Extended Bose–Hubbard model on the Shastry–Sutherland lattice at fixed chemical potential: moment bootstrap

Each site of the infinite Shastry–Sutherland lattice (a square lattice with orthogonal diagonals in every second square) holds any number of bosons, n = b†b. A site has 4 square bonds and 1 diagonal bond.
H = −Σ_square (b_i†b_j + h.c.) − ¼ Σ_diagonal (b_i†b_j + h.c.) + ½ Σ_square n_i n_j + (1/8) Σ_diagonal n_i n_j + 2 Σ n_i(n_i − 1) − (9/2) Σ n_i.
Bound e, the lowest energy per site over all particle numbers.

Bounds and proved ranges are rounded outwards (lower ends down, upper ends up). Gaps come from the rounded bounds.

For a first lower bound, dropping (b_i − b_j)†(b_i − b_j) ≥ 0 and n_i n_j ≥ 0 from every bond leaves 2n(n − 1) − (35/4)n on each site. For n = 0, 1, 2, … this convex function starts 0, −35/4, −27/2, −57/4, −11, −15/4, so e ≥ −57/4.

Trial states give the upper bounds −7.210 from a mean-field product with ⟨n⟩ = 1.60 and |⟨b⟩| = 1.21; −7.299 from a product of clusters of 4 sites.

The bootstrap works with the moments of a large periodic lattice's ground state, which stays a ground state when averaged over the space group, complex conjugation and the global phase. Let 1 be a neighbour of site 0 across a square bond and 2 be a neighbour across a diagonal bond, and average over the choices. Then
e = −(9/2)⟨n⟩ + 2⟨b†²b²⟩ − 4⟨b₀†b₁⟩ − ¼⟨b₀†b₂⟩ + ⟨n₀n₁⟩ + (1/16)⟨n₀n₂⟩.
Minimizing this under constraints that the ground state obeys gives a lower bound. For any operators O, the matrix ⟨O†O′⟩ is positive (positivity), and ⟨[H, O]⟩ = 0 (stationarity). As no O can lower the energy, the matrix G(O, O′) = ½⟨O†[H, O′] + O′†[H, O]⟩ is positive too (stability). For example,
G(b, b) = (9/2)⟨n⟩ − 4⟨b†²b²⟩ + 4⟨b₀†b₁⟩ + ¼⟨b₀†b₂⟩ − 2⟨n₀n₁⟩ − (1/8)⟨n₀n₂⟩
G(b†, b†) = −9/2 + (45/8)⟨n⟩ + 4⟨b†²b²⟩ − 4⟨b₀†b₁⟩ − ¼⟨b₀†b₂⟩ + 2⟨n₀n₁⟩ + (1/8)⟨n₀n₂⟩
G(n, n) = 4⟨b₀†b₁⟩ + ¼⟨b₀†b₂⟩
G(b², b²) = 5⟨b†²b²⟩ − 8⟨b†³b³⟩ + 8⟨b₀†²b₀b₁⟩ + ½⟨b₀†²b₀b₂⟩ − 4⟨b₀†²b₁†b₀²b₁⟩ − ¼⟨b₀†²b₂†b₀²b₂⟩
G(b†b², b†b²) = ½⟨b†²b²⟩ − (15/2)⟨b†³b³⟩ − 4⟨b†⁴b⁴⟩ + 8⟨b₀†²b₀b₁⟩ + ½⟨b₀†²b₀b₂⟩ − 2⟨b₀†²b₁†b₀²b₁⟩ − (1/8)⟨b₀†²b₂†b₀²b₂⟩ + 4⟨b₀†³b₀²b₁⟩ + ¼⟨b₀†³b₀²b₂⟩ − 2⟨b₀†³b₁†b₀³b₁⟩ − (1/8)⟨b₀†³b₂†b₀³b₂⟩
G(b†², b†²) = −10 + (73/2)⟨n⟩ + 43⟨b†²b²⟩ + 8⟨b†³b³⟩ − 16⟨b₀†b₁⟩ − ⟨b₀†b₂⟩ + 16⟨n₀n₁⟩ + ⟨n₀n₂⟩ − 8⟨b₀†²b₀b₁⟩ − ½⟨b₀†²b₀b₂⟩ + 4⟨b₀†²b₁†b₀²b₁⟩ + ¼⟨b₀†²b₂†b₀²b₂⟩
G(b, b†b²) = ½⟨b†²b²⟩ − 4⟨b†³b³⟩ + 4⟨b₀†²b₀b₁⟩ + ¼⟨b₀†²b₀b₂⟩ − 2⟨b₀†²b₁†b₀²b₁⟩ − (1/8)⟨b₀†²b₂†b₀²b₂⟩

The first rung is positivity for the operators 1, b₀², b₀³, and b, b† and n on site 0 and its 5 neighbours. Later rungs add stationarity and stability, which grow with the moments in use, and these groups of operators with their adjoints (not counting any that the first rung has):
hops (10 operators): b_i†b_j, n_j on bonds at site 0
far (22 operators): b within two steps
cubics (52 operators): b_i, n_i b_i, n_i b_j, b_i†b_j² on the hops' bonds
pairs (21 operators): b_i², b_i b_j there
quartics (31 operators): b_i†²b_i², b_i†²b_i b_j, n_i n_j there
integers: ⟨O†(n₀ − m)(n₀ − m − 1)O′⟩ is positive, for m = 0…3 and O of degree 2 or less
Each dual certificate is checked in interval arithmetic. Its residual is controlled by a priori bounds ⟨b†ᵏbᵏ⟩ ≤ 3.2, 7.0, 14, 22, … for k = 1, 2, …, which follow from G(bᵏ, bᵏ) ≥ 0.

Each row keeps the earlier constraints. Where there was a choice, the first column shows the gap that each candidate would leave, and the best was taken. Gaps to −7.299 are relative to the size of the best trial state's hopping energy, which is 6.26.
gap if added | added | moments | largest matrix | e ≥ | gap | seconds (other candidates excluded)
– | first rung | 15 | 7 | −9.434 | 34% | 0.03
– | stationarity and stability | 64 | 7 | −9.434 | 34% | 0.04
hops 8.7%, far 34%, cubics 14%, pairs 34%, quartics 32%, integers 32% | hops | 88 | 17 | −7.843 | 8.7% | 0.06
far 8.6%, cubics 6.3%, pairs 6.8%, quartics 6.0%, integers 8.3% | quartics | 668 | 48 | −7.672 | 6.0% | 0.8
far 6.0%, cubics 5.6%, pairs 5.9%, integers 5.9% | cubics | 2013 | 48 | −7.649 | 5.6% | 11
far 4.2%, pairs 5.6%, integers 5.6% | far | 2986 | 48 | −7.563 | 4.2% | 28
pairs 4.2%, integers 4.2% | pairs | 2988 | 48 | −7.563 | 4.2% | 27
– | integers | 2988 | 48 | −7.562 | 4.2% | 31
The last rung has 194 stationarity equations. Its gap is 6.8% without stability, 5.9% without cubics, 5.7% without hops, 5.6% without far, 5.0% without quartics and still 4.2% without any one of pairs, integers or stationarity.

Some optimal moments of the first and last rungs follow. They are uncertified, and quantities at an optimum use their unrounded values. Extremizing a moment on the last rung, with the energy held below the best trial state's, proves a range for it. A dash marks a first-rung moment that isn't in e, or a range that wasn't calculated.
moment | first rung | last rung | proved range
⟨n⟩ | 1.76 | 1.62 | 1.51 to 1.70
⟨b†²b²⟩ | 1.33 | 1.75 | 1.47 to 1.96
⟨b₀†b₁⟩ | 1.76 | 1.51 | 1.34 to 1.57
⟨b₀†b₂⟩ | 1.755 | 1.481 | –
⟨n₀n₁⟩ | 3.080 | 2.461 | –
⟨b†³b³⟩ | – | 1.223 | –
At the last optimum, G(b, b†b²)² ≤ G(b, b) G(b†b², b†b²) reads 0.962² ≤ 1.43 × 4.42. The density is strictly between 1 and 2, which excludes a Mott insulator of integer filling. In all, −7.562 ≤ e ≤ −7.299. Fitted to the last rung's moments, the operator A ≈ b₀ + 0.3n₀b₀ − 0.39 Σ_square b_j − 0.099 Σ_diagonal b_j + 0.039n₀ Σ_square b_j − 0.0071n₀ Σ_diagonal b_j + 0.014 Σ_square n_j b_j − 0.021 Σ_diagonal n_j b_j has ⟨A†A⟩ = 0.0020 before rounding, against 1.6 for its first term alone, so its square is a nearly tight constraint.

With stationarity, stability, hops, quartics and cubics added, at other chemical potentials:
coefficient of Σ n | e ≥ | trial state's e | ⟨n⟩
−5/2 | −4.74 | −4.43 | 1.13 to 1.38
−7/2 | −6.11 | −5.78 | 1.30 to 1.55
−11/2 | −9.36 | −8.98 | 1.64 to 1.88
−13/2 | −11.23 | −10.84 | 1.81 to 2.05